Envelope bounds from Coulomb and oscillator tangents

(a) A particle in three dimensions has H = −∇² + V with V = ln(r² + 2)/2 (ħ²/2m = 1). E(n, ℓ) is the level with n radial nodes and angular momentum ℓ. Enclose E(0, 1), E(0, 2) and E(1, 2).
(b) As in (a), with V = ln(r² + 2).
(c) As in (a), with V = 4 ln(r² + 2).

Bounds are rounded outwards (lower ones down, upper ones up). Percentage gaps come from the rounded numbers as printed.

(a) Here V′ = r/(r² + 2), and
  (r²V′)′ = r²(r² + 6)/(r² + 2)² ≥ 0
  (V′/r)′ = −2r/(r² + 2)² ≤ 0
So V is convex in −1/r and concave in r². It lies above each tangent A − Z/r, with levels A − Z²/(2n + 2ℓ + 2)², and below each tangent B + ω²r², with levels B + ω(4n + 2ℓ + 3).

E(0, 1). The best Coulomb contact solves r³V′ = 8, near r = 3.11. At r = 3, Z = r²V′ = 27/11 and A = V + rV′ = 9/11 + (1/2) ln 11, so E ≥ 9/11 + (1/2) ln 11 − (27/44)² > 1.640. For the oscillator r³V′ = 25/2 near 3.78. At r = 4, ω² = V′/(2r) = 1/36 and B = V − rV′/2 = (1/2) ln 18 − 4/9, so E ≤ (1/2) ln 18 − 4/9 + 5√(1/36) < 1.835.

E(0, 2). The best Coulomb contact solves r³V′ = 18, near r = 4.45. At r = 9/2, Z = r²V′ = 729/178 and A = V + rV′ = 81/89 + ln(89/4)/2, so E ≥ 81/89 + ln(89/4)/2 − (243/356)² > 1.995. For the oscillator r³V′ = 49/2 near 5.13. At r = 5, ω² = V′/(2r) = 1/54 and B = V − rV′/2 = (1/2) ln 27 − 25/54, so E ≤ (1/2) ln 27 − 25/54 + 7√(1/54) < 2.138.

E(1, 2). The best Coulomb contact solves r³V′ = 32, near r = 5.82. At r = 6, Z = r²V′ = 108/19 and A = V + rV′ = 18/19 + (1/2) ln 38, so E ≥ 18/19 + (1/2) ln 38 − (27/38)² > 2.261. For the oscillator r³V′ = 121/2 near 7.90. At r = 8, ω² = V′/(2r) = 1/132 and B = V − rV′/2 = (1/2) ln 66 − 16/33, so E ≤ (1/2) ln 66 − 16/33 + 11√(1/132) < 2.568.

The bounds, and their gap as a share of the state's kinetic energy, are
level | lower | upper | numerical (uncertified) | kinetic energy (uncertified) | gap
E(0, 1) | 1.640 | 1.835 | 1.7491 | 0.415 | 47%
E(0, 2) | 1.995 | 2.138 | 2.0670 | 0.453 | 32%
E(1, 2) | 2.261 | 2.568 | 2.4236 | 0.468 | 66%

(b) Here V′ = 2r/(r² + 2), and
  (r²V′)′ = 2r²(r² + 6)/(r² + 2)² ≥ 0
  (V′/r)′ = −4r/(r² + 2)² ≤ 0
So V is convex in −1/r and concave in r².

E(0, 1). The best Coulomb contact solves r³V′ = 8, near r = 2.34. At r = 7/3, Z = r²V′ = 686/201 and A = V + rV′ = 98/67 + ln(67/9), so E ≥ 98/67 + ln(67/9) − (343/402)² > 2.74. For the oscillator r³V′ = 25/2 near 2.80. At r = 3, ω² = V′/(2r) = 1/11 and B = V − rV′/2 = ln 11 − 9/11, so E ≤ ln 11 − 9/11 + 5√(1/11) < 3.09.

E(0, 2). The best Coulomb contact solves r³V′ = 18, near r = 3.27. At r = 10/3, Z = r²V′ = 1000/177 and A = V + rV′ = 100/59 + ln(118/9), so E ≥ 100/59 + ln(118/9) − (500/531)² > 3.38. For the oscillator r³V′ = 49/2 near 3.74. At r = 4, ω² = V′/(2r) = 1/18 and B = V − rV′/2 = ln 18 − 8/9, so E ≤ ln 18 − 8/9 + 7√(1/18) < 3.66.

E(1, 2). The best Coulomb contact solves r³V′ = 32, near r = 4.22. At r = 4, Z = r²V′ = 64/9 and A = V + rV′ = 16/9 + ln 18, so E ≥ 16/9 + ln 18 − (8/9)² = 80/81 + ln 18 > 3.87. For the oscillator r³V′ = 121/2 near 5.67. At r = 6, ω² = V′/(2r) = 1/38 and B = V − rV′/2 = ln 38 − 18/19, so E ≤ ln 38 − 18/19 + 11√(1/38) < 4.48.

The bounds, and their gap as a share of the state's kinetic energy, are
level | lower | upper | numerical (uncertified) | kinetic energy (uncertified) | gap
E(0, 1) | 2.74 | 3.09 | 2.951 | 0.745 | 47%
E(0, 2) | 3.38 | 3.66 | 3.527 | 0.842 | 33%
E(1, 2) | 3.87 | 4.48 | 4.212 | 0.893 | 68%

(c) Here V′ = 8r/(r² + 2), and
  (r²V′)′ = 8r²(r² + 6)/(r² + 2)² ≥ 0
  (V′/r)′ = −16r/(r² + 2)² ≤ 0
So V is convex in −1/r and concave in r².

E(0, 1). The best Coulomb contact solves r³V′ = 8, near r = 1.41. At r = 4/3, Z = r²V′ = 256/51 and A = V + rV′ = 64/17 + 4 ln(34/9), so E ≥ 64/17 + 4 ln(34/9) − (64/51)² > 7.50. For the oscillator r³V′ = 25/2 near 1.65. At r = 3/2, ω² = V′/(2r) = 16/17 and B = V − rV′/2 = 4 ln(17/4) − 36/17, so E ≤ 4 ln(17/4) − 36/17 + 5√(16/17) < 8.53.

E(0, 2). The best Coulomb contact solves r³V′ = 18, near r = 1.88. At r = 9/5, Z = r²V′ = 5832/655 and A = V + rV′ = 648/131 + 4 ln(131/25), so E ≥ 648/131 + 4 ln(131/25) − (972/655)² > 9.36. For the oscillator r³V′ = 49/2 near 2.11. At r = 2, ω² = V′/(2r) = 2/3 and B = V − rV′/2 = 4 ln 6 − 8/3, so E ≤ 4 ln 6 − 8/3 + 7√(2/3) < 10.22.

E(1, 2). The best Coulomb contact solves r³V′ = 32, near r = 2.34. At r = 5/2, Z = r²V′ = 500/33 and A = V + rV′ = 200/33 + 4 ln(33/4), so E ≥ 200/33 + 4 ln(33/4) − (125/66)² > 10.91. For the oscillator r³V′ = 121/2 near 3.03. At r = 3, ω² = V′/(2r) = 4/11 and B = V − rV′/2 = 4 ln 11 − 36/11, so E ≤ 4 ln 11 − 36/11 + 11√(4/11) < 12.96.

The bounds, and their gap as a share of the state's kinetic energy, are
level | lower | upper | numerical (uncertified) | kinetic energy (uncertified) | gap
E(0, 1) | 7.50 | 8.53 | 8.243 | 2.14 | 48%
E(0, 2) | 9.36 | 10.22 | 9.928 | 2.61 | 33%
E(1, 2) | 10.91 | 12.96 | 12.253 | 3.01 | 68%